Raising a lower bound a few operators at a time: 7 electrons in 6 orbitals of the radical [CH]=CSC#N with its H6–C1–C2–S dihedral at 45°

The radical C₃H₂NS (SMILES [CH]=CSC#N, with its heavy atoms numbered from the left), turned about its C1–C2 bond so that the dihedral H6–C1–C2–S is 45° (from 0°). Bond lengths in Å: C1–C2 1.26; C2–H7 1.07. We keep 7 electrons in 6 delocalized ROHF/6-31G orbitals of the doublet, named by their main parts, and freeze the other 36. Filled in the mean field: 1 = σ(C2–H7), 2 = π(C1–C2) + p(S), 3 = π(C1–C2) − p(S). Half filled: 4 = p(C1). Empty: 5 = π*(C1–C2), 6 = σ*(C2–H7).

Let a_p and b_p remove an up and a down electron from orbital p, and E_pq = a_p†a_q + b_p†b_q. Then H = Σ h_pq E_pq + ½ Σ (pq|rs) (E_pq E_rs − δ_qr E_ps) is defined by these rounded integrals, with h_pq = h_qp and (pq|rs) = (qp|rs) = (rs|pq). Any others are set to zero. That can drop small repulsion integrals, apart from their mean field, which we add to h. With that and the rounding, this H is only a model of the active space. Energies are in millihartree.
h11 = −2937, h22 = −2343, h33 = −2104, h44 = −2151, h55 = −2200, h66 = −1964, h14 = −1, h15 = −7, h16 = −250, h23 = −245, h24 = −7, h25 = 206, h34 = 8, h35 = 76, h45 = 3, h46 = 42, h56 = 11
(11|11) = 689, (11|22) = 335, (11|33) = 276, (11|44) = 286, (11|55) = 403, (11|66) = 642, (22|22) = 350, (22|33) = 330, (22|44) = 310, (22|55) = 372, (22|66) = 325, (33|33) = 339, (33|44) = 289, (33|55) = 321, (33|66) = 268, (44|44) = 504, (44|55) = 418, (44|66) = 282, (55|55) = 505, (55|66) = 392, (66|66) = 649
(12|12) = 15, (13|13) = 7, (14|14) = 14, (15|15) = 28, (16|16) = 154, (23|23) = 121, (24|24) = 9, (25|25) = 84, (26|26) = 9, (34|34) = 10, (35|35) = 66, (45|45) = 18, (46|46) = 13, (56|56) = 20
(11|14) = 47, (11|15) = 7, (11|16) = 20, (11|23) = 77, (11|24) = 6, (11|25) = −104, (11|35) = −59, (11|46) = −36, (11|56) = −9, (22|16) = 60, (22|23) = 25, (22|25) = −29, (22|35) = −17, (33|14) = −7, (33|16) = 41, (33|23) = −20, (33|35) = −10, (33|46) = 6, (44|14) = −33, (44|16) = 34, (44|23) = 99, (44|24) = −6, (44|25) = 51, (44|34) = −8, (44|35) = 73, (44|46) = 32, (44|56) = 7, (55|14) = −14, (55|15) = −6, (55|16) = 87, (55|23) = 127, (55|25) = −18, (55|35) = 26, (55|46) = 13, (66|14) = 44, (66|15) = 8, (66|16) = −9, (66|23) = 75, (66|24) = 6, (66|25) = −98, (66|35) = −55, (66|46) = −42, (66|56) = −9
(12|13) = 10, (12|15) = −20, (12|26) = 10, (12|36) = 7, (12|56) = −15, (13|15) = −12, (13|26) = 7, (13|56) = −10, (14|16) = −18, (14|23) = −10, (14|25) = −15, (14|35) = −15, (14|46) = −9, (15|26) = −14, (15|36) = −10, (15|56) = 20, (16|23) = 27, (16|25) = −35, (16|35) = −21, (16|46) = 22, (16|56) = 6, (23|25) = −6, (23|35) = 34, (24|34) = 7, (24|45) = 10, (25|35) = 66, (25|46) = 15, (26|36) = 6, (26|56) = −13, (34|45) = 10, (35|46) = 14, (36|56) = −9, (45|56) = 6

E₀ is the lowest energy of this finite-basis H for 7 electrons with total spin 1/2. ⟨H⟩ is linear in the moments γ_pq = ⟨E_pq⟩ and Γ(pq|rs) = ⟨E_pq E_rs⟩ − δ_qr γ_ps, the spin-free one- and two-electron reduced density matrices (RDMs). As H is real, we can take the state to be real, with γ_pq = γ_qp and Γ(pq|rs) = Γ(rs|pq) = Γ(qp|sr). Minimizing ⟨H⟩ over all values of the moments that meet a chosen set of necessary conditions is a semidefinite program, and gives a lower bound (the variational 2-RDM method, or bootstrap).

Our operators are the excitations E_pq, the triplet excitations M_pq = √6 b_p†a_q, the singlet pairs S_pq = b_q a_p + b_p a_q, the triplet pairs T_pq = √6 a_q a_p, the hole pairs S† and T†, and c_p = √2 a_p and c†. The square roots only clear fractions. Averaging a state over all directions of its spin leaves γ and Γ unchanged, so we always do so, for trial states too. Then γ and Γ determine the averages of our operators' products. Normal ordering gives
⟨E_pq†E_rs⟩ = δ_pr γ_qs + Γ(qp|rs)
⟨M_pq†M_rs⟩ = 3δ_pr γ_qs − Γ(qp|rs) − 2Γ(qs|rp)
⟨S_pq†S_rs⟩ = Γ(pr|qs) + Γ(ps|qr)
⟨T_pq†T_rs⟩ = Γ(pr|qs) − Γ(ps|qr)
For holes, add 2δ_pq w_rs + 2δ_rs w_pq − δ_ps w_rq − δ_rq w_ps to each Γ(pq|rs), where w = δ − γ.

The N-representability conditions that we impose are:
- Sum rules, two for the number of electrons and one for the total spin: Σ γ_pp = 7, Σ_r Γ(pq|rr) = 6γ_pq and Σ Γ(pq|qp) = −12.
- Box bounds: 0 ≤ γ_pp ≤ 2, 0 ≤ Γ(pp|qq) ≤ 4, and any other γ is within ±1 and Γ within ±2.
- ⟨A†A⟩ ≥ 0 for each single operator A above.
- The square O†O has ⟨O†O⟩ ≥ 0 for every real combination O of the operators in a chosen basis, so that their moment matrix ⟨A†B⟩ is positive semidefinite. It has a block for each type of operator, and the constant 1 counts as type E. Complete blocks give the P (S, T), Q (S†, T†) and G (E, M) conditions.

This H is small enough to diagonalize, so we do that first. To make a trial state, we take the main kets of the exact lowest state, and optimize and round their amplitudes. This trial state, which we don't normalize, gives an upper bound. In its kets, pq creates the singlet pair a_p†b_q† + a_q†b_p†, pp creates a_p†b_p†, and a lone p creates a_p†.
ψ = 100|11 22 33 4⟩ − 10|11 33 55 4⟩ − 9|11 22 55 4⟩ + 9|11 23 55 4⟩ − 8|22 33 66 4⟩ + 5|11 22 45 3⟩ − 4|11 24 33 5⟩ + 2|11 22 35 4⟩ − 2|11 25 33 4⟩ − 2|12 33 56 4⟩ + 2|22 33 66 1⟩ − |11 25 33 6⟩ − |13 22 56 4⟩ + |14 22 33 6⟩ − |22 33 44 6⟩ − |22 33 55 4⟩ − |22 35 44 1⟩ − |23 55 66 4⟩ − |25 33 44 1⟩ + |33 55 66 4⟩
Its energy is U ≈ −10371.912, and its correlation energy, counted from its first ket, is 46. The orbitals hold 1.98, 1.96, 1.96, 1.00, 0.07 and 0.02 electrons, each rounded separately. By the gap we mean U minus the lower bound, and by a gain or loss a rise or fall of the lower bound. We also solve with complete blocks beforehand, and use that bound and E₀ to judge our progress and decide when to stop.

We start from an empty basis, and add 34 operators by a quick search that, after each solve, takes the candidate with the highest estimated gain per operator. That gives this basis:
Block E: E11, E14, E16, E23, E25, E35, E41, E44, E46, E52, E53, E55, E66
Block M: M25, M35, M52
Block S†: all but S24†, S34† and S45†
The bound is then −11001.

At each step we look for single operators or small groups that would rule out the current minimizer, and shortlist them, mainly by cheap estimates that use ψ. We try each candidate by solving again, and keep the one that raises the bound most per operator. Those that we show or work through are picked afterwards: the winner, and a sample that favours large gains and violations. Choices are made before rounding, and ties or very near ties are broken arbitrarily. Gains, losses and computed bounds follow from the rounded gaps, so a very small gain or loss shows as zero. Moments, matrix entries, weights and other diagnostics are each rounded from unrounded values, so they can disagree in the last digits, or show as zero when small. Numbers are computed in floating point unless they are called proved. Proved bounds are rounded outwards, and the windows between them come from the printed numbers, as do percentages. By the minimizer we mean the optimal moments, taken near their analytic centre if they aren't unique.

In tables, O combines the new operators, and perhaps some already in the basis, so that its square has a negative average at the minimizer.

Steps 1 to 14, showing only what we keep:
step | gap | add | O | ⟨O†O⟩ | in ψ | gain
1 | 629 | E33 | E33 − 0.9 E16 + 0.9 E46 − 0.6 E11 | −6.2 | 0.68 | 90
2 | 539 | E56 | E56 + 0.8 E44 − 0.5 E11 | −5.1 | 0.06 | 88
3 | 451 | E61 | E23 + 0.6 E61 | −1.6 | 0.77 | 84
4 | 367 | E24 | E24 + E66 | −4.0 | 0.05 | 68
5 | 299.1 | E34 | E34 − 0.8 E44 + 0.6 E33 | −6.2 | 0.18 | 70.7
6 | 228.4 | E54 | E54 + 0.8 E24 + 0.8 E56 | −5.6 | 0.88 | 102.3
7 | 126.1 | E65 | E56 + E65 | −2.5 | 0.10 | 19.3
8 | 106.8 | 1 | E24 − E34 + 0.6 E11 − 1.3 | −1.7 | 0.02 | 20.9
9 | 85.9 | E26 | E26 − E56 | −0.94 | 0.019 | 10.2
10 | 75.7 | E15 | E15 + E26 | −3.9 | <0.01 | 13.4
11 | 62.3 | E45 | E45 + 0.7 E44 | −1.5 | 0.53 | 10.9
12 | 51.4 | E32 | E16 + 0.8 E32 | −0.29 | 0.047 | 8.5
13 | 42.9 | E64 | E16 + 0.8 E46 + 0.3 E64 + 0.2 E61 | −0.088 | 0.11 | 6.1
14 | 36.8 | E36 | E36 − E56 | −0.84 | 0.018 | 6.8

The dual solution is a certificate: it writes ⟨H⟩ as the bound plus nonnegative terms, such as weighted squares. A term's slack is its value in ψ, so the slacks add up to the gap and show where the bound, or ψ, falls short. In a tight certificate, an operator's square can therefore have a large weight only if the operator nearly annihilates ψ. A certificate's split into squares isn't unique, so squares that we quote in different places can come from different splits. If a square averages to −v at the minimizer, forcing it up to zero should raise the bound by about kv²/2, where k is its stiffness. A new operator often gains more than that, since it allows other squares too. One extra solve gives the stiffness of every square: 1/k = gᵀ(∇²Φ)⁻¹g, where g is the gradient of that average with respect to the independent moments, and Φ = −μ Σ log det is the interior-point solver's barrier, summed over the blocks and scalar inequalities, at the central path's point with μ = gap/200.

Step 15. The gap is 30.0. We try 30 candidates, and show 10.
Terms with most slack, taking at most one from each block: the square of E25 + 0.88 E35 + 0.76 E44 − 0.69 E66 + … with weight 55 has 5; the square of S12† + 0.76 S13† − 0.48 S15† − 0.25 S56† + … with weight 54 has 4.2.
The off-diagonal moments that lower the minimizer's energy most, relative to ψ, are Γ(23|44) = −0.10 (−0.04 in ψ; coefficient 198 in ⟨H⟩, counting every term with this moment), Γ(16|16) = −0.22 (−0.16 in ψ; coefficient 154 in ⟨H⟩) and Γ(25|35) = −0.24 (−0.17 in ψ; coefficient 132 in ⟨H⟩).
add | lowest eigenvector of the enlarged matrix | eigenvalue −v | eigenvector's square in ψ | k | kv²/2 | gain
E42 | E45 + 0.2 E42 − 0.09 E44 − 0.07 E46 + … | −0.031 | 0.048 | 350 | 0.2 | 1.5
E42, E43 | E45 + 0.2 E43 + 0.2 E42 − 0.06 E46 + … | −0.068 | 0.049 | 350 | 0.8 | 2.8
E62 | 0.8 E15 − 0.5 E26 + 0.3 E65 − 0.1 E62 + … | −0.027 | 0.033 | 1400 | 0.5 | 1.0
M11 | 0.8 M11 − 0.6 M25 + 0.1 M35 + 0.06 M52 | −0.0079 | 0.018 | 870 | <0.1 | 0.3
M16, M53, M61 | 0.6 M16 − 0.6 M25 − 0.5 M35 + 0.2 M52 + … | −0.29 | 0.11 | 47 | 2.0 | 5.8
M44 | M25 + 0.2 M35 − 0.2 M52 − 0.1 M44 | −0.013 | 0.092 | 220 | <0.1 | 0.1
M44, M53, M61 | 0.7 M25 + 0.6 M35 − 0.2 M52 − 0.2 M53 + … | −0.22 | 0.069 | 130 | 3.1 | 3.4
M53 | 0.8 M25 + 0.6 M35 − 0.2 M52 − 0.2 M53 | −0.12 | 0.045 | 140 | 1.0 | 1.3
S11, S66 | S66 + 0.1 S11 | −0.033 | 0.0056 | 940 | 0.5 | 0.6
S24† | 0.7 S24† + 0.5 S12† + 0.3 S15† − 0.2 S13† + … | −0.080 | 0.015 | 0.093 | <0.1 | 0.3
We keep M16, M53 and M61. To see why M16 and M61 go together, note that M16|22 33 66 4⟩ = −M61|11 22 33 4⟩. These kets have amplitudes −8 and 100 in ψ, so they cancel in M16 − 0.08 M61. Its square averages to 0.0052 in ψ, against 0.043 for M16 alone. The new certificate has M61 in the square of M16 − 0.1 M25 − 0.1 M61 + 0.06 M52 + …, with weight 80, and its cross terms with M61 supply 49 of the coefficient 154 of Γ(16|16) in ⟨H⟩.

Step 16. The gap is 24.17. We try 31 candidates, and show 9.
Slack in each block or other part of the certificate, leaving out any that rounds to zero: single operators 1.8, E 15.5, M 1.4, S† 5.5.
(a) The minimizer has γ14 = −0.06 (0.00 in ψ; coefficient −2 in ⟨H⟩) and Γ(12|56) = 0.044 (0.017 in ψ; coefficient −30 in ⟨H⟩). For A = E21, B = E56 and C = E24,
⟨A†A⟩ = γ11 + Γ(12|21) = 0.05
⟨A†B⟩ = Γ(12|56) = 0.044, ⟨B†B⟩ = γ66 + Γ(56|65) = 0.01
⟨A†C⟩ = γ14 + Γ(12|24) = −0.062, ⟨B†C⟩ = Γ(24|65) = 0.011, ⟨C†C⟩ = γ44 + Γ(24|42) = 0.04
So O = A − B + 0.9C has ⟨O†O⟩ = −0.13, against 0.039 in ψ.
Adding E21 would give the enlarged matrix the lowest eigenvalue −0.063, whose eigenvector's square has stiffness 0.12, which suggests a gain of less than 0.01. It gains 1.45.
(b) The minimizer has Γ(25|25) = −0.25 (−0.19 in ψ; coefficient 84 in ⟨H⟩) and Γ(22|55) = 0.098 (0.075 in ψ). For A = M25, B = M14, C = M52 and D = M53,
⟨A†A⟩ = 3γ55 − 2Γ(22|55) − Γ(25|52) = 0.178
⟨A†B⟩ = −2Γ(12|54) − Γ(14|52) = 0.028, ⟨B†B⟩ = 3γ44 − 2Γ(11|44) − Γ(14|41) = 0.053
⟨A†C⟩ = −3Γ(25|25) = 0.748, ⟨B†C⟩ = −Γ(14|25) − 2Γ(15|24) = −0.07, ⟨C†C⟩ = 3γ22 − 2Γ(22|55) − Γ(25|52) = 5.64
⟨A†D⟩ = −3Γ(25|35) = 0.63, ⟨B†D⟩ = −Γ(14|35) − 2Γ(15|34) = −0.09, ⟨C†D⟩ = 3γ23 − 2Γ(23|55) − Γ(25|53) = −0.03, ⟨D†D⟩ = 3γ33 − 2Γ(33|55) − Γ(35|53) = 5.62
So O = A − 0.6B − 0.14C − 0.1D has ⟨O†O⟩ = −0.029, against 0.025 in ψ.
Adding M14 would give eigenvalue −0.041 and stiffness 0.018, so we expect less than 0.01. It gains 0.00.
Gains from other candidates: E42 → 1.25; M44 → 1.34; M46 → 0.90; M55 → 1.13; S24† → 0.36; S34† → 0.32; T14 and T16 → 0.47.
We keep E21, which moves an electron from σ(C2–H7) to π(C1–C2) + p(S). Since E21 puts an electron into the nearly full π(C1–C2) + p(S), it nearly annihilates ψ, and its square averages to only 0.040 there. The new certificate has E21 in the square of E56 − 0.64 E21 + 0.38 E15 − 0.21 E26 + …, with weight 54, and its cross terms with E21 supply 14 of the coefficient 20 of Γ(12|26) in ⟨H⟩.

Step 17. The gap is 22.72. We try 32 candidates.
As a check, we then solve for each operator not yet in block E, with these gains: E12 → 0.81; E13 → 0.65; E22 → 0.00; E31 → 0.13; E42 → 1.32; E43 → 1.36; E51 → 0.57; E62 → 1.31; E63 → 0.48.
And for each not yet in block M: M11 → 0.26; M12 → 0.05; M13 → 0.05; M14 → 0.20; M15 → 0.00; M21 → 0.05; M22 → 0.00; M23 → 0.02; M24 → 0.00; M26 → 0.03; M31 → 0.01; M32 → 0.00; M33 → 0.03; M34 → 0.01; M36 → 0.02; M41 → 0.00; M42 → 0.00; M43 → 0.00; M44 → 1.43; M45 → 0.06; M46 → 0.93; M51 → 0.00; M54 → 0.00; M55 → 0.93; M56 → 0.06; M62 → 0.00; M63 → 0.00; M64 → 0.74; M65 → 0.00; M66 → 0.63.
And for each not yet in block S†: S24† → 1.17; S34† → 0.33; S45† → 0.02.
The best of these is also the best of our candidates. We keep M44, which flips the spin in p(C1).

Step 18. The gap is 21.29. We try 30 candidates, and show 7.
Terms with most slack: the square of E45 + 0.61 E24 + 0.47 E34 + 0.19 E54 + … with weight 48 has 3.6; the square of S11† + 0.44 S23† + 0.4 S22† − 0.31 S25† + … with weight 43 has 2.6; the square of M16 − 0.38 M35 − 0.37 M25 + 0.12 M52 + … with weight 46 has 1.1.
Off the diagonal, the energy is lowered most by Γ(23|55) = −0.12 (−0.07 in ψ; coefficient 254 in ⟨H⟩), Γ(23|44) = −0.10 (−0.04 in ψ; coefficient 198 in ⟨H⟩), Γ(11|23) = −0.11 (−0.07 in ψ; coefficient 154 in ⟨H⟩) and γ46 = −0.06 (0.00 in ψ; coefficient 84 in ⟨H⟩).
The minimizer has Γ(26|26) = −0.20 (0.00 in ψ; coefficient 9 in ⟨H⟩), Γ(26|36) = −0.16 (0.00 in ψ; coefficient 12 in ⟨H⟩), γ22 = 1.93, γ66 = 0.024, Γ(26|62) = −0.021, Γ(26|63) = 0.003 and Γ(36|63) = −0.020. For O = E26 + 0.7 E36 + 0.2 E62,
⟨O†O⟩ = [γ66 + Γ(26|62)] + 0.49[γ66 + Γ(36|63)] + 0.04[γ22 + Γ(26|62)] + 1.4Γ(26|63) + 0.4Γ(26|26) + 0.28Γ(26|36) = 0.003 + 0.002 + 0.076 + 0.004 − 0.080 − 0.045 = −0.040, against 0.080 in ψ.
Adding E62 would give eigenvalue −0.033 and stiffness 120, so we expect 0.07. It gains 1.26.
Other candidates:
add | eigenvector | −v | in ψ | k | kv²/2 | gain
E42 | 0.9 E45 + 0.2 E36 + 0.2 E42 − 0.1 E46 + … | −0.028 | 0.045 | 21 | 0.01 | 1.03
E63 | 0.8 E26 + 0.5 E36 − 0.2 E65 + 0.1 E63 + … | −0.019 | 0.027 | 100 | 0.02 | 0.56
M11 | 0.7 M11 − 0.5 M25 − 0.4 M35 + 0.2 M16 + … | −0.010 | 0.019 | 1300 | 0.07 | 0.20
M55 | 0.8 M16 − 0.6 M55 − 0.2 M25 + 0.2 M35 + … | −0.072 | 0.014 | 180 | 0.47 | 1.18
S24, S45, S56 | 0.7 S45 + 0.7 S56 + 0.2 S24 | −0.083 | 0.038 | 240 | 0.83 | 0.93
S24† | 0.7 S24† + 0.6 S15† − 0.2 S26† − 0.2 S36† + … | −0.18 | 0.022 | 34 | 0.55 | 1.18
We keep E62, which moves an electron from π(C1–C2) + p(S) to σ*(C2–H7). The new certificate has E62 in the square of E26 + 0.69 E36 − 0.52 E56 + 0.11 E62 + …, with weight 32, and its cross terms with E62 supply 7.1 of the coefficient 9 of Γ(26|26) in ⟨H⟩.

Step 19. The gap is 20.03. We try 31 candidates, and show 13.
(a) The minimizer has Γ(15|56) = −0.055 (0.00 in ψ; coefficient 40 in ⟨H⟩), Γ(55|55) = 0.107 (0.07 in ψ), γ55 = 0.116, γ66 = 0.024, Γ(11|66) = 0.004, Γ(16|55) = 0.001 and Γ(16|61) = 0.00. For O = M55 − 0.9 M16,
⟨O†O⟩ = [3γ55 − 3Γ(55|55)] + 0.81[3γ66 − 2Γ(11|66) − Γ(16|61)] + 1.8[2Γ(15|56) + Γ(16|55)] = 0.027 + 0.052 − 0.196 = −0.117, against 0.059 in ψ.
Adding M55 would give eigenvalue −0.094 and stiffness 130, so we expect 0.57. It gains 1.18.
(b) The minimizer has Γ(23|55) = −0.12 (−0.07 in ψ; coefficient 254 in ⟨H⟩) and Γ(25|53) = 0.065 (0.034 in ψ; coefficient 132 in ⟨H⟩). For A = T16, B = T25 and C = T35,
⟨A†A⟩ = Γ(11|66) − Γ(16|61) = 0
⟨A†B⟩ = Γ(12|65) − Γ(15|62) = 0.03, ⟨B†B⟩ = Γ(22|55) − Γ(25|52) = 0.15
⟨A†C⟩ = Γ(13|65) − Γ(15|63) = 0.03, ⟨B†C⟩ = Γ(23|55) − Γ(25|53) = −0.19, ⟨C†C⟩ = Γ(33|55) − Γ(35|53) = 0.16
So O = A − B − C has ⟨O†O⟩ = −0.19, against 0.034 in ψ.
Adding T16, T25 and T35 would give eigenvalue −0.058 and stiffness 420, so we expect 0.71. They gain 0.83.
(c) The minimizer has Γ(12|54) = −0.11 (0.00 in ψ; coefficient 0 in ⟨H⟩). For A = S15† and B = S24†,
⟨A†A⟩ = 2 − γ11 − γ55 + Γ(11|55) + Γ(15|51) = 0.01
⟨A†B⟩ = Γ(12|54) + Γ(14|52) = −0.13, ⟨B†B⟩ = 2 − γ22 − γ44 + Γ(22|44) + Γ(24|42) = 0
So O = A + B has ⟨O†O⟩ = −0.25, against 0.032 in ψ.
Adding S24† would give eigenvalue −0.17 and stiffness 35, so we expect 0.51. It gains 1.10.
Gains from other candidates: E51 → 0.58; E63 → 0.38; M14 → 0.22; M21 → 0.07; M26 → 0.04; M46 and M55 → 1.93; M56 → 0.12; M66 → 0.59; S15, S45 and S56 → 0.78; S45 and S56 → 0.44.
We keep M55, which flips the spin in π*(C1–C2).

Step 20. The gap is 18.85. We try 31 candidates, and show 9.
(a) The minimizer has Γ(46|55) = −0.07 (0.00 in ψ; coefficient 26 in ⟨H⟩) and Γ(55|55) = 0.096 (0.066 in ψ). For A = M46 and B = M55,
⟨A†A⟩ = 3γ66 − 2Γ(44|66) − Γ(46|64) = 0.00
⟨A†B⟩ = −2Γ(45|56) − Γ(46|55) = 0.10, ⟨B†B⟩ = 3γ55 − 3Γ(55|55) = 0.04
So O = A − 0.8B has ⟨O†O⟩ = −0.13, against 0.044 in ψ.
Adding M46 would give eigenvalue −0.11 and stiffness 88, so we expect 0.53. It gains 0.75.
(b) The minimizer has Γ(12|54) = −0.12 (0.00 in ψ; coefficient 0 in ⟨H⟩). For A = S15† and B = S24†,
⟨A†A⟩ = 2 − γ11 − γ55 + Γ(11|55) + Γ(15|51) = 0.01
⟨A†B⟩ = Γ(12|54) + Γ(14|52) = −0.14, ⟨B†B⟩ = 2 − γ22 − γ44 + Γ(22|44) + Γ(24|42) = 0
So O = A + B has ⟨O†O⟩ = −0.27, against 0.032 in ψ.
Adding S24† would give eigenvalue −0.17 and stiffness 35, so we expect 0.51. It gains 1.09.
Gains from other candidates: E12 → 0.52; E43 → 0.82; E63 → 0.43; M13 → 0.09; M14 → 0.18; S24, S45 and S56 → 0.93; T15† and T23† → 0.09.
We keep S24†, which puts a singlet pair into π(C1–C2) + p(S) and p(C1). Since S24† puts an electron into the nearly full π(C1–C2) + p(S), it nearly annihilates ψ, and its square averages to only 0.022 there. The new certificate has S24† in the square of S24† − 0.27 S36† − 0.26 S13† + 0.24 S14† + …, with weight 22, and its cross terms with S24† supply −12 of the coefficient −20 of Γ(14|32) in ⟨H⟩.

Step 21. The gap is 17.76. We try 30 candidates, and show 7.
Slack by part: single operators 1.2, E 11.7, M 1.2, S† 3.7.
(a) The minimizer has Γ(45|54) = −0.106 (−0.03 in ψ; coefficient 18 in ⟨H⟩), Γ(24|45) = −0.149 (−0.07 in ψ; coefficient 20 in ⟨H⟩), γ22 = 1.94, γ25 = −0.005, γ55 = 0.108 and Γ(24|42) = −0.98. For O = E45 + 0.2 E42,
⟨O†O⟩ = [γ55 + Γ(45|54)] + 0.04[γ22 + Γ(24|42)] + 0.4[γ25 + Γ(24|45)] = 0.002 + 0.038 − 0.062 = −0.022, against 0.055 in ψ.
Adding E42 would give eigenvalue −0.032 and stiffness 380, so we expect 0.19. It gains 0.93.
(b) The minimizer has Γ(46|55) = −0.05 (0.00 in ψ; coefficient 26 in ⟨H⟩) and Γ(45|54) = −0.11 (−0.03 in ψ; coefficient 18 in ⟨H⟩). For A = S45, B = S56 and C = S24,
⟨A†A⟩ = Γ(44|55) + Γ(45|54) = 0.03
⟨A†B⟩ = Γ(45|56) + Γ(46|55) = −0.049, ⟨B†B⟩ = Γ(55|66) + Γ(56|65) = 0.02
⟨A†C⟩ = Γ(24|45) + Γ(25|44) = −0.16, ⟨B†C⟩ = Γ(25|46) + Γ(26|45) = −0.07, ⟨C†C⟩ = Γ(22|44) + Γ(24|42) = 0.96
So O = A + 0.9B + 0.2C has ⟨O†O⟩ = −0.093, against 0.058 in ψ.
Adding S24, S45 and S56 would give eigenvalue −0.049 and stiffness 220, so we expect 0.26. They gain 0.32.
Gains from other candidates: E12 → 0.83; E31 → 0.10; M46 → 0.33; S45† → 0.93; T16, T25 and T35 → 0.37.
We keep E42, which moves an electron from π(C1–C2) + p(S) to p(C1).

Step 22. The gap is 16.83. We try 29 candidates, and show 9.
(a) The minimizer has Γ(12|53) = −0.07 (0.00 in ψ; coefficient 0 in ⟨H⟩) and Γ(13|52) = 0.07 (0.00 in ψ; coefficient 0 in ⟨H⟩). For A = T23† and B = T15†,
⟨A†A⟩ = 6 − 3γ22 − 3γ33 + Γ(22|33) − Γ(23|32) = 0
⟨A†B⟩ = Γ(12|53) − Γ(13|52) = −0.15, ⟨B†B⟩ = 6 − 3γ11 − 3γ55 + Γ(11|55) − Γ(15|51) = 0.04
So O = A + 0.9B has ⟨O†O⟩ = −0.24, against 0.034 in ψ.
Adding T15† and T23† would give eigenvalue −0.13 and stiffness 7.0, so we expect 0.06. They gain 0.08.
(b) The minimizer has Γ(13|52) = 0.073 (0.00 in ψ; coefficient 0 in ⟨H⟩), γ33 = 1.943, γ55 = 0.11, Γ(13|31) = −1.939 and Γ(25|52) = −0.04. For O = E13 − 0.7 E25,
⟨O†O⟩ = [γ33 + Γ(13|31)] + 0.49[γ55 + Γ(25|52)] − 1.4Γ(13|52) = 0.004 + 0.034 − 0.102 = −0.064, against 0.034 in ψ.
Adding E13 would give eigenvalue −0.075 and stiffness 7.1, so we expect 0.02. It gains 0.32.
(c) The minimizer has Γ(12|53) = −0.073 (0.00 in ψ; coefficient 0 in ⟨H⟩), γ22 = 1.943, Γ(12|21) = −1.920 and Γ(35|53) = −0.04. For O = E12 + 0.8 E35,
⟨O†O⟩ = [γ22 + Γ(12|21)] + 0.64[γ55 + Γ(35|53)] + 1.6Γ(12|53) = 0.023 + 0.045 − 0.117 = −0.049, against 0.037 in ψ.
Adding E12 would give eigenvalue −0.072 and stiffness 23, so we expect 0.06. It gains 0.99.
Gains from other candidates: M13 → 0.08; M21 → 0.07; M64 → 0.61; M66 → 0.35; S45† → 0.57; T16, T25 and T35 → 0.30.
We keep E12, which moves an electron from π(C1–C2) + p(S) to σ(C2–H7). The new certificate has E12 in the square of E45 − 0.69 E12 − 0.39 E26 + 0.14 E65 + …, with weight 37, and its cross terms with E12 supply −7.3 of the coefficient −30 of Γ(12|56) in ⟨H⟩.

Step 23. The gap is 15.84. We try 30 candidates, and show 13.
Terms with most slack: the square of E45 + 0.58 E34 − 0.44 E12 + 0.33 E24 + … with weight 48 has 2.9; the square of S11† + 0.38 S44† + 0.3 S16† − 0.23 S35† + … with weight 70 has 1.7; the square of M16 − 0.48 M35 − 0.43 M25 + 0.13 M52 + … with weight 41 has 0.8.
(a) The minimizer has Γ(44|66) = 0.030 (0.015 in ψ) and Γ(25|64) = 0.022 (0.002 in ψ; coefficient 30 in ⟨H⟩). For A = M46, B = M25 and C = M53,
⟨A†A⟩ = 3γ66 − 2Γ(44|66) − Γ(46|64) = 0.010
⟨A†B⟩ = −2Γ(24|65) − Γ(25|64) = −0.026, ⟨B†B⟩ = 3γ55 − 2Γ(22|55) − Γ(25|52) = 0.151
⟨A†C⟩ = −Γ(35|46) − 2Γ(36|45) = 0.114, ⟨B†C⟩ = −3Γ(25|35) = 0.60, ⟨C†C⟩ = 3γ33 − 2Γ(33|55) − Γ(35|53) = 5.68
So O = A + 0.4B − 0.06C has ⟨O†O⟩ = −0.0087, against 0.038 in ψ.
Adding M46 would give eigenvalue −0.039 and stiffness 150, so we expect 0.11. It gains 0.20.
(b) The minimizer has Γ(13|56) = 0.030 (0.014 in ψ; coefficient −20 in ⟨H⟩) and Γ(16|16) = −0.183 (−0.158 in ψ; coefficient 154 in ⟨H⟩). For A = M16, B = M35, C = M61 and D = M64,
⟨A†A⟩ = 3γ66 − 2Γ(11|66) − Γ(16|61) = 0.0613
⟨A†B⟩ = −2Γ(13|56) − Γ(16|53) = −0.050, ⟨B†B⟩ = 3γ55 − 2Γ(33|55) − Γ(35|53) = 0.15
⟨A†C⟩ = −3Γ(16|16) = 0.550, ⟨B†C⟩ = −2Γ(15|36) − Γ(16|35) = −0.14, ⟨C†C⟩ = 3γ11 − 2Γ(11|66) − Γ(16|61) = 5.92
⟨A†D⟩ = −3Γ(16|46) = 0.167, ⟨B†D⟩ = −Γ(35|46) − 2Γ(36|45) = 0.11, ⟨C†D⟩ = 3γ14 − 2Γ(14|66) − Γ(16|64) = −0.09, ⟨D†D⟩ = 3γ44 − 2Γ(44|66) − Γ(46|64) = 2.96
So O = A + 0.3B − 0.1C − 0.07D has ⟨O†O⟩ = −0.012, against 0.014 in ψ.
Adding M64 would give eigenvalue −0.015 and stiffness 1500, so we expect 0.17. It gains 0.54.
Gains from other candidates: E13 → 0.49; E31 → 0.03; E43 → 0.51; E51 → 0.29; M11 → 0.07; M56 → 0.03; M66 → 0.23; S44 and S66 → 0.06; S34† → 0.10; T14 and T16 → 0.39; T12† and T13† → 0.16.
We keep M64, which moves an electron from p(C1) to σ*(C2–H7) and flips its spin. The new certificate has M64 in the square of M16 + 0.15 M35 − 0.1 M55 − 0.04 M64 + …, with weight 74, and its cross terms with M64 supply 18 of the coefficient 44 of Γ(16|46) in ⟨H⟩.

Step 24. The gap is 15.30. We try 29 candidates, and show 7.
(a) The minimizer has γ23 = −0.054 (−0.037 in ψ; coefficient −490 in ⟨H⟩) and γ33 = 1.946 (1.965 in ψ). For A = E13, B = E12, C = E21 and D = E65,
⟨A†A⟩ = γ33 + Γ(13|31) = 0.005
⟨A†B⟩ = γ23 + Γ(12|31) = −0.010, ⟨B†B⟩ = γ22 + Γ(12|21) = 0.029
⟨A†C⟩ = Γ(12|13) = 0.020, ⟨B†C⟩ = Γ(12|12) = 0.020, ⟨C†C⟩ = γ11 + Γ(12|21) = 0.06
⟨A†D⟩ = Γ(13|56) = 0.029, ⟨B†D⟩ = Γ(12|56) = 0.035, ⟨C†D⟩ = Γ(12|65) = 0.006, ⟨D†D⟩ = γ55 + Γ(56|65) = 0.10
So O = A + 0.6B − 0.4C − 0.4D has ⟨O†O⟩ = −0.035, against 0.020 in ψ.
Adding E13 would give eigenvalue −0.025 and stiffness 18, so we expect 0.01. It gains 0.55.
(b) The minimizer has Γ(45|54) = −0.08 (−0.03 in ψ; coefficient 18 in ⟨H⟩). For A = E45, B = E42 and C = E43,
⟨A†A⟩ = γ55 + Γ(45|54) = 0.0196
⟨A†B⟩ = γ25 + Γ(24|45) = −0.097, ⟨B†B⟩ = γ22 + Γ(24|42) = 0.95
⟨A†C⟩ = γ35 + Γ(34|45) = −0.124, ⟨B†C⟩ = γ23 + Γ(24|43) = −0.04, ⟨C†C⟩ = γ33 + Γ(34|43) = 0.95
So O = A + 0.1B + 0.1C has ⟨O†O⟩ = −0.0064, against 0.032 in ψ.
Adding E43 would give eigenvalue −0.016 and stiffness 370, so we expect 0.05. It gains 0.51.
Gains from other candidates: E63 → 0.39; M46 → 0.21; M66 → 0.23; S34† → 0.07; S45† → 0.31.
We keep E13, which moves an electron from π(C1–C2) − p(S) to σ(C2–H7).

Step 25. The gap is 14.75. We try 29 candidates, and show 10.
Off the diagonal, the energy is lowered most by Γ(23|55) = −0.10 (−0.07 in ψ; coefficient 254 in ⟨H⟩), Γ(23|44) = −0.064 (−0.037 in ψ; coefficient 198 in ⟨H⟩), Γ(11|23) = −0.103 (−0.072 in ψ; coefficient 154 in ⟨H⟩) and Γ(25|35) = −0.202 (−0.173 in ψ; coefficient 132 in ⟨H⟩).
add | eigenvector | −v | in ψ | k | kv²/2 | gain
E43 | 0.9 E45 + 0.3 E36 − 0.1 E12 + 0.1 E43 + … | −0.016 | 0.032 | 34 | <0.01 | 0.48
M11 | 0.7 M11 + 0.7 M25 + 0.2 M16 − 0.1 M35 + … | −0.0069 | 0.0055 | 1200 | 0.03 | 0.11
M14 | 0.9 M35 − 0.4 M14 − 0.1 M53 − 0.1 M52 + … | −0.013 | 0.014 | 0.91 | <0.01 | 0.08
M33 | 0.7 M16 − 0.5 M35 − 0.4 M25 − 0.2 M33 + … | −0.0020 | 0.015 | 3700 | 0.01 | 0.05
M46 | 0.7 M46 + 0.5 M25 + 0.4 M35 − 0.3 M55 + … | −0.040 | 0.029 | 140 | 0.11 | 0.27
M66 | 0.8 M66 − 0.4 M25 − 0.3 M35 + 0.2 M55 + … | −0.019 | 0.014 | 890 | 0.16 | 0.28
S44, S66 | 0.7 S44 + 0.7 S66 | −0.066 | 0.014 | 32 | 0.07 | 0.07
S34† | 0.7 S34† + 0.5 S11† + 0.3 S15† + 0.2 S13† + … | −0.043 | 0.019 | 0.29 | <0.01 | 0.29
S45† | 0.7 S24† − 0.4 S13† − 0.3 S44† + 0.1 S45† + … | −0.018 | 0.021 | 2.2 | <0.01 | 0.41
T14, T16 | T16 + 0.05 T14 | −0.0062 | 0.011 | 8100 | 0.16 | 0.34
We keep E43, which moves an electron from π(C1–C2) − p(S) to p(C1).

Step 26. The gap is 14.27. We try 30 candidates, and show 9.
(a) The minimizer has Γ(15|51) = −0.097 (−0.073 in ψ; coefficient 28 in ⟨H⟩) and Γ(15|15) = −0.09 (−0.02 in ψ; coefficient 28 in ⟨H⟩). For A = E15, B = E26, C = E51 and D = E62,
⟨A†A⟩ = γ55 + Γ(15|51) = 0.0037
⟨A†B⟩ = Γ(15|62) = −0.0016, ⟨B†B⟩ = γ66 + Γ(26|62) = 0.006
⟨A†C⟩ = Γ(15|15) = −0.092, ⟨B†C⟩ = Γ(15|26) = 0.046, ⟨C†C⟩ = γ11 + Γ(15|51) = 1.88
⟨A†D⟩ = Γ(15|26) = 0.046, ⟨B†D⟩ = Γ(26|26) = −0.090, ⟨C†D⟩ = Γ(15|62) = 0.00, ⟨D†D⟩ = γ22 + Γ(26|62) = 1.93
So O = A − 0.6B + 0.06C − 0.05D has ⟨O†O⟩ = −0.0050, against 0.0056 in ψ.
Adding E51 would give eigenvalue −0.0074 and stiffness 5100, so we expect 0.14. It gains 0.33.
(b) The minimizer has Γ(34|63) = 0.05 (0.00 in ψ; coefficient 0 in ⟨H⟩) and γ46 = −0.05 (0.00 in ψ; coefficient 84 in ⟨H⟩). For A = S34†, B = S15† and C = S36†,
⟨A†A⟩ = 2 − γ33 − γ44 + Γ(33|44) + Γ(34|43) = 0
⟨A†B⟩ = Γ(13|54) + Γ(14|53) = −0.019, ⟨B†B⟩ = 2 − γ11 − γ55 + Γ(11|55) + Γ(15|51) = 0.02
⟨A†C⟩ = −γ46 + Γ(33|46) + Γ(34|63) = 0.024, ⟨B†C⟩ = Γ(13|56) + Γ(16|53) = 0.017, ⟨C†C⟩ = 2 − γ33 − γ66 + Γ(33|66) + Γ(36|63) = 0.05
So O = A + 0.7B − 0.5C has ⟨O†O⟩ = −0.040, against 0.028 in ψ.
Adding S34† would give eigenvalue −0.043 and stiffness 18, so we expect 0.02. It gains 0.47.
Gains from other candidates: M11 → 0.11; M26 → 0.03; M36 → 0.03; M46 → 0.26; S44 and S66 → 0.08; S45† → 0.41; T14 and T16 → 0.33.
We keep S34†, which puts a singlet pair into π(C1–C2) − p(S) and p(C1).

With 28 operators added, the bound is −10385.71 and the gap is 13.80. We stop here to keep the program small.

To judge what completing one block would gain, we can add up kv²/2 over the negative eigenvectors that it would have at the last minimizer:
block | lowest eigenvalue | Σ kv²/2 | gain
E | −0.013 | 0.20 | 0.60
M | −0.11 | 1.0 | 3.27
S | −0.19 | 1.0 | 2.32
S† | −0.021 | 0.21 | 0.53
T | −0.023 | 0.09 | 0.69
T† | −0.022 | 0.11 | 0.60
Completing every block, which gives all of P, Q and G, would leave a gap of 8.16. Adding the T1 and T2 conditions as well, ⟨O†O + OO†⟩ ≥ 0 for every cubic O, would leave 1.699.

To see which of the first 18 choices still matter, we take each out of the final basis in turn:
operators | gain when added | loss if removed now
E33 | 90 | 2.02
E56 | 88 | 43.3
E61 | 84 | 8.61
E24 | 68 | 0.77
E34 | 70.7 | 0.69
E54 | 102.3 | 1.66
E65 | 19.3 | 27.6
1 | 20.9 | 2.02
E26 | 10.2 | 9.15
E15 | 13.4 | 3.62
E45 | 10.9 | 6.64
E32 | 8.5 | 6.22
E64 | 6.1 | 5.83
E36 | 6.8 | 7.15
M16, M53, M61 | 5.8 | 8.50
E21 | 1.45 | 1.55
M44 | 1.43 | 0.65
E62 | 1.26 | 0.55

The sum-of-squares certificate for the conditions that we chose, rounded to rational numbers and verified in exact arithmetic, proves E₀ ≥ −10385.72. These are some of its main squares:
weight | operator | slack
313 | E16 − 0.22 E66 − 0.21 E11 + 0.61 + … | 0.7
195 | E66 + 0.98 E11 − 0.33 E25 − 1.95 + … | 0.6
114 | E25 + 0.56 E35 + 0.55 E44 − 0.73 + … | 1.2
107 | S11† + 0.13 S16† + 0.1 S66† + 0.07 S23† + … | 1.0
90 | M16 − 0.13 M25 − 0.09 M61 − 0.06 M55 + … | 0.5
34 | M25 − 0.11 M52 − 0.1 M53 + 0.09 M55 + … | 0.2
The sum E11 + E66 counts the electrons in σ(C2–H7) and σ*(C2–H7) together, and that number fluctuates much less than its parts: its variance is 0.0014 in ψ, against 0.029 for E66 alone.

With the trial state, we have proved −10385.72 ≤ E₀ ≤ −10371.91, a window of 13.81, or 30% of ψ's correlation energy. Our earlier diagonalization gave E₀ ≈ −10373.10, so the lower bound is off by 12.62 and the upper by 1.19.